Symmetry sectors of spinless fermions on the complete bipartite graph of 3 + 4 sites

The bonds ⟨ij⟩ are 1–4, 1–5, 1–6, 1–7, 2–4, 2–5, 2–6, 2–7, 3–4, 3–5, 3–6, 3–7. N fermions have H = Σ [V nᵢnⱼ − t(cᵢ†cⱼ + cⱼ†cᵢ)]. Enclose the lowest eigenvalue E₀, and find its symmetry, for
  (a) N = 5; t = 1; V = 6
  (b) N = 5; t = 1; V = 4
  (c) N = 5; t = 1; V = −1

The distance from E₀ to the levels of any other sector is rounded down.

(a) Label each site by its occupation, and order the creation operators by site. A symmetry relabels them, and reordering gives a sign. Split the 21 states by their signs under the site swap (1 2)(4 5)(6 7), the site swap (1 2)(4 6)(5 7) and the site swap (1 2)(4 7)(5 6). In a sector, the amplitudes of a few configurations fix the rest, and each row below gives Hψ at one of them.

Sector (+ + +), on 1011110, 1001111, 0011111: [[36, 1, −1], [4, 24, 0], [−8, 0, 24]]. Its characteristic polynomial is x³ − 84x² + 2292x − 20448 = (x − 24)(x² − 60x + 852). The lowest root is 30 − 4√3 ≈ 23.0718.

Sector (+ + −), on 1111100, 1111010, 1101110, 1011110: [[36, 0, −2, 4], [0, 36, 2, −4], [−1, 1, 36, 0], [1, −1, 0, 36]]. Each diagonal entry, less the sizes of the rest of its row, gives the start of a Gershgorin disc: 30, 30, 34, 34. So no level is below 30.

Sector (+ − +), on 1111100, 1111001, 1101110, 1011110: [[36, 0, −2, 4], [0, 36, 2, −4], [−1, 1, 36, 0], [1, −1, 0, 36]]. Gershgorin's discs start at 30, 30, 34, 34. So no level is below 30.

Sector (+ − −), on 1011110: one level, 36.

Sector (− + +), on 1111010, 1111001, 1101110, 1011110: [[36, 0, 2, −4], [0, 36, −2, 4], [1, −1, 36, 0], [−1, 1, 0, 36]]. Gershgorin's discs start at 30, 30, 34, 34. So no level is below 30.

Sector (− + −), on 1011110: one level, 36.

Sector (− − +), on 1011110: one level, 36.

Sector (− − −), on 1101110, 1011110, 1001111: [[36, 0, 2], [0, 36, 1], [4, 4, 24]]. Its polynomial is x³ − 96x² + 3012x − 30672 = (x − 36)(x² − 60x + 852). The lowest root is 30 − 4√3 ≈ 23.0718.

So E₀ = 30 − 4√3 ≈ 23.0718, in sectors (+ + +) and (− − −). Every level of the other sectors is at least 6.92 higher.

(b) Split the 21 states by their signs under the site swap (1 2)(4 5)(6 7), the site swap (1 2)(4 6)(5 7) and the site swap (1 2)(4 7)(5 6).

Sector (+ + +), on 1011110, 1001111, 0011111: [[24, 1, −1], [4, 16, 0], [−8, 0, 16]]. Its polynomial is x³ − 56x² + 1012x − 5952 = (x − 16)(x² − 40x + 372). The lowest root is 20 − 2√7 ≈ 14.7085.

Sector (+ + −), on 1111100, 1111010, 1101110, 1011110: [[24, 0, −2, 4], [0, 24, 2, −4], [−1, 1, 24, 0], [1, −1, 0, 24]]. Gershgorin's discs start at 18, 18, 22, 22. So no level is below 18.

Sector (+ − +), on 1111100, 1111001, 1101110, 1011110: [[24, 0, −2, 4], [0, 24, 2, −4], [−1, 1, 24, 0], [1, −1, 0, 24]]. Gershgorin's discs start at 18, 18, 22, 22. So no level is below 18.

Sector (+ − −), on 1011110: one level, 24.

Sector (− + +), on 1111010, 1111001, 1101110, 1011110: [[24, 0, 2, −4], [0, 24, −2, 4], [1, −1, 24, 0], [−1, 1, 0, 24]]. Gershgorin's discs start at 18, 18, 22, 22. So no level is below 18.

Sector (− + −), on 1011110: one level, 24.

Sector (− − +), on 1011110: one level, 24.

Sector (− − −), on 1101110, 1011110, 1001111: [[24, 0, 2], [0, 24, 1], [4, 4, 16]]. Its polynomial is x³ − 64x² + 1332x − 8928 = (x − 24)(x² − 40x + 372). The lowest root is 20 − 2√7 ≈ 14.7085.

So E₀ = 20 − 2√7 ≈ 14.7085, in sectors (+ + +) and (− − −). Every level of the other sectors is at least 3.29 higher.

(c) Split the 21 states by their signs under the site swap (1 2)(4 5)(6 7), the site swap (1 2)(4 6)(5 7) and the site swap (1 2)(4 7)(5 6).

Sector (+ + +), on 1011110, 1001111, 0011111: [[−6, 1, −1], [4, −4, 0], [−8, 0, −4]]. Its polynomial is x³ + 14x² + 52x + 48 = (x + 4)(x² + 10x + 12). The lowest root is −5 − √13 ≈ −8.6056.

Sector (+ + −), on 1111100, 1111010, 1101110, 1011110: [[−6, 0, −2, 4], [0, −6, 2, −4], [−1, 1, −6, 0], [1, −1, 0, −6]]. Its polynomial is x⁴ + 24x³ + 204x² + 720x + 864 = (x + 6)²(x² + 12x + 24). The lowest root is −6 − 2√3 ≈ −9.4641.

Sector (+ − +), on 1111100, 1111001, 1101110, 1011110: [[−6, 0, −2, 4], [0, −6, 2, −4], [−1, 1, −6, 0], [1, −1, 0, −6]]. Its polynomial is that of (+ + −).

Sector (+ − −), on 1011110: one level, −6.

Sector (− + +), on 1111010, 1111001, 1101110, 1011110: [[−6, 0, 2, −4], [0, −6, −2, 4], [1, −1, −6, 0], [−1, 1, 0, −6]]. Its polynomial is that of (+ + −).

Sector (− + −), on 1011110: one level, −6.

Sector (− − +), on 1011110: one level, −6.

Sector (− − −), on 1101110, 1011110, 1001111: [[−6, 0, 2], [0, −6, 1], [4, 4, −4]]. Its polynomial is x³ + 16x² + 72x + 72 = (x + 6)(x² + 10x + 12). The lowest root is −5 − √13 ≈ −8.6056.

So E₀ = −6 − 2√3 ≈ −9.4641, in sectors (+ + −), (+ − +) and (− + +). Every level of the other sectors is at least 0.85 higher. A bound from the fully symmetric sector alone would have been false.